Sums of squares for a spin-½ chain of period two with XIX, ZXZ, ZX and XX terms

Each cell n ∈ ℤ has two spins ½, with Pauli matrices (Xₙ, Yₙ, Zₙ) and (X′ₙ, Y′ₙ, Z′ₙ), and

H = Σₙ [−X′ₙX′ₙ₊₁ − 0.5 Z′ₙXₙ₊₁Z′ₙ₊₁ − Z′ₙXₙ₊₁ + XₙX′ₙ].

Bound the ground-state energy per cell, e, by writing H as a constant plus squares.

Bounds are rounded outwards (lower ones down, upper ones up), but values after ≈ are rounded to the nearest. Gaps come from the printed numbers, unless stated otherwise.

Term by term, e ≥ −3.5. Anticommuting terms do better: (−0.5Z′₁X₂Z′₂ + X₁X′₁)² = 1.25 and (−X′₁X′₂ − Z′₁X₂)² = 2, so e ≥ −√1.25 − √2 ≥ −2.533.

A square A†A has a nonnegative mean, and a Pauli string's lies in [−1, 1]. Write ≃ for equality once summed over translates.
A = 2X₁X′₁ + 3X′₁X′₂ + 2Y′₁X₂Y′₂ has A†A = 17 + 12X₁X′₂ − 12Z′₁X₂Z′₂.
B = 2 + X₁X′₁ − Z′₁X₂ − X′₁X′₂ has B†B = 7 + 4X₁X′₁ − 4Z′₁X₂ − 4X′₁X′₂ − 2X₁X′₂.
The summand of H is then ≃ (1/24) A†A + (1/4) B†B − 59/24, so e ≥ −59/24 ≈ −2.4583.

A better choice:
C = 11 − 5Z′₁X₂ − 10X′₁X′₂ − 2iX′₁Y′₂ has C†C = 250 − 40Z′₂ − 110Z′₁X₂ − 220X′₁X′₂ − 20Y′₁X₂Y′₂ ≃ 250 − 40Z′₁ − 110Z′₁X₂ − 220X′₁X′₂ − 20Y′₁X₂Y′₂.
D = 8 + 6X₁X′₁ − 3Z′₁X₂ + iX′₁Y′₂ − 3Z′₁X₂Z′₂ has D†D = 119 + 18Z′₂ + 96X₁X′₁ − 48Z′₁X₂ + 6Y′₁X₂Y′₂ − 48Z′₁X₂Z′₂ ≃ 119 + 18Z′₁ + 96X₁X′₁ − 48Z′₁X₂ + 6Y′₁X₂Y′₂ − 48Z′₁X₂Z′₂.
The summand of H is then ≃ 0.00455 C†C + 0.0104 D†D − 2.3751 − 0.0052 Z′₁ + 0.0016 X₁X′₁ − 0.0003 Z′₁X₂ + 0.001 X′₁X′₂ + 0.0286 Y′₁X₂Y′₂ − 0.0008 Z′₁X₂Z′₂, so e ≥ −2.4126, after subtracting the sizes of the leftover strings.

Matrix-product states of bond dimension χ give e ≤ −2.285011 (χ = 2) and −2.285031 (χ = 4 to 32). From its unrounded means, the best has ⟨C†C⟩ = 9.4 and ⟨D†D⟩ = 5.3. With their weights these contribute 0.043 + 0.055 = 0.098 to its excess of about 0.128 over −2.4126, and the leftover strings the rest. The best product state found has −2.242218, which puts the correlation energy at about 0.042813. Gaps to −2.285031 below are fractions of that.

A semidefinite program finds the best squares built from all strings, of limited length, in a window of sites (ordered 1, 1′, 2, …), with leftover terms of H bounded by their size:

most factors | most sites spanned | window | strings | e ≥ | gap | time
1 | 1 | 4 | 13 | −3.099 | 19× | 0.01 s
1 | 1 | 12 | 37 | −3.099 | 19× | 0.02 s
2 | 2 | 4 | 40 | −2.380 | 222% | 0.02 s
2 | 2 | 10 | 112 | −2.318 | 77% | 0.05 s
2 | 3 | 6 | 100 | −2.2922 | 17% | 0.04 s
3 | 3 | 4 | 112 | −2.380 | 222% | 0.04 s
3 | 3 | 6 | 208 | −2.2922 | 17% | 0.1 s
2 | 3 | 10 | 184 | −2.28525 | 0.51% | 0.3 s
3 | 3 | 8 | 304 | −2.2863 | 3.0% | 0.4 s
3 | 3 | 12 | 496 | −2.285089 | 0.14% | 3 s
3 | 4 | 6 | 397 | −2.2922 | 17% | 0.8 s
4 | 4 | 6 | 640 | −2.2922 | 17% | 1 s

So −2.285089 ≤ e ≤ −2.285031. The lower bound comes from the row (3, 3, 12), by a separate certificate that is not printed. The row (2, 3, 10) falls from −2.28525 to −2.28529 when the squares may not use Z′ₙ anywhere and −2.28528 without Y′ₙ. Dropping X′ₙ, Y′ₙXₙ₊₁, the identity, X′ₙXₙ₊₁, XₙZ′ₙ or Z′ₙXₙ₊₁ alone widens its unrounded gap by under 6%. Other strings, which it uses no more than these, were not tested.

uncertified mean | best row's optimum | trial state
X′ₙX′ₙ₊₁ | 0.773 | 0.773
Z′ₙXₙ₊₁Z′ₙ₊₁ | 0.348 | 0.348
Z′ₙXₙ₊₁ | 0.488 | 0.488
XₙX′ₙ | −0.850 | −0.850
Z′ₙ | 0.488 | 0.488
Y′ₙXₙ₊₁Y′ₙ₊₁ | −0.137 | −0.137